A donor off centre in a square quantum well in a magnetic field

An electron between hard walls at z = 0 and 0.75 has H = ½(p + A)² − 1/r, with r measured from z = 9/32 on the axis, and A = (−y, x), in effective atomic units. In the continuum, enclose E, the lowest level with L_z = 0, measured from (8/9)π² + 1.

Bounds are rounded outwards (lower ones down, upper ones up), with the costs Δ rounded down, and θ and the lowest K up. Percentages come from the printed bounds, and the one after “at most” is rounded up.

With ρ the distance in the plane, 1/r ≤ 1/ρ, and dropping the diamagnetic term gives the two-dimensional level n = 1/2, E ≥ −2 − 1, the last term being B(L_z − 1)/2.

Subband n is sin(nπz/0.75). The next six subbands, 2, 3, 4, 5, 6 and 7, cost 3, 8, 15, 24, 35 and 48 times (8/9)π² more than the lowest, or at least Δ = 26.3, 70.1, 131, 210, 307 and 421. Hydrogen's ground state and the diamagnetic inequality give ⟨1/r⟩ ≤ √(2⟨K⟩) for the whole kinetic energy K. The ratio of that bound to K's excess over the threshold falls as K grows. So in the higher subbands it is greatest at their lowest K, about 36.1, where it's √72.2/26.3 ≤ θ = 0.33. So 0.67Δ is left after the attraction. Let V(ρ) be the elements of 1/r from the lowest subband, with V₁ the diagonal one. Keeping that subband alone, the planar well of depth V₁ bounds E from above. Completing a square with each higher subband's remaining cost gives the deeper well W = V₁ + ΣV²/(0.67Δ), which bounds it from below. The table shows three of the V. Its W sums five, unrounded, and charges the rest of the variance to the sixth Δ.
ρ | 1/ρ | V₁ | V to 2 | V to 3 | V to 4 | variance of 1/r | W | 0.8/ρ + 0.29 + 0.5ρ²
0.03 | 33.3 | 11.6 | 5.0 | −3.0 | −4.7 | 75 | 13.6 | 27.0
0.05 | 20.0 | 9.39 | 3.4 | −2.2 | −2.8 | 28 | 10.3 | 16.3
0.07 | 14.3 | 7.98 | 2.5 | −1.6 | −1.8 | 13 | 8.44 | 11.7
0.1 | 10.0 | 6.55 | 1.7 | −1.1 | −1.0 | 5.3 | 6.76 | 8.30
0.2 | 5.00 | 4.12 | 0.60 | −0.44 | −0.19 | 0.59 | 4.15 | 4.31
0.3 | 3.33 | 2.99 | 0.27 | −0.20 | −0.046 | 0.12 | 3.00 | 3.00
0.4 | 2.50 | 2.33 | 0.14 | −0.11 | −0.013 | 0.031 | 2.34 | 2.37
0.6 | 1.67 | 1.61 | 0.049 | −0.040 | −5.3e-4 | 0.0040 | 1.61 | 1.80
1 | 1.00 | 0.987 | 0.012 | −0.0098 | 5.1e-4 | 2.4e-4 | 0.987 | 1.59
The last column is proved to exceed W, so E ≥ −1 − 0.29 − 0.8²/(2·0.5²) ≥ −2.57. The mean squared separation along z is 0.5625·(19/192 − 0.5/π²) ≈ 0.0272, so far out V₁ ≈ 1/ρ − 0.0136/ρ³.

Fine staircases put V₁'s level between −1.9370 and −1.9301, so E ≤ −1.9301. All the V² add up to the variance of 1/r in the lowest subband, so W's sum can stop after a few terms, with the remainder charged to the next Δ:
terms | next Δ | lower | gap/binding | seconds
0 | 26.3 | −2.0280 | 5.1% | 0.5
1 | 70.1 | −1.9880 | 3.0% | 0.6
2 | 131 | −1.9794 | 2.6% | 0.5
3 | 210 | −1.9772 | 2.4% | 0.6
5 | 421 | −1.9755 | 2.4% | 0.5
So one subband misses at most 2.4% of the binding energy, which is taken at the upper bound. The staircases' own error is 15% of the last gap.

The one-subband state has ⟨ρ⟩ ≈ 0.588 and ⟨V₁⟩ ≈ 2.34, and ⟨V²⟩/Δ is 0.48/26.3 ≈ 0.018 for 2, 0.20/70.1 ≈ 0.0029 for 3, 0.32/131 ≈ 0.0024 for 4, 0.020/210 ≈ 9.5e-5 for 5 and 0.076/307 ≈ 2.5e-4 for 6 (uncertified).

Moving the donor (at the centre only odd n couple):
its z | θ | lower | upper | gap/binding
0.375 | 0.19 | −2.0373 | −2.0127 | 1.2%
9/32 | 0.33 | −1.9755 | −1.9301 | 2.4%
0.1875 | 0.33 | −1.7825 | −1.7336 | 2.8%
0.09375 | 0.33 | −1.5436 | −1.5185 | 1.7%
0 | 0.33 | −1.3523 | −1.3412 | 0.83%
−0.1875 | 0.33 | −1.10106 | −1.09606 | 0.46%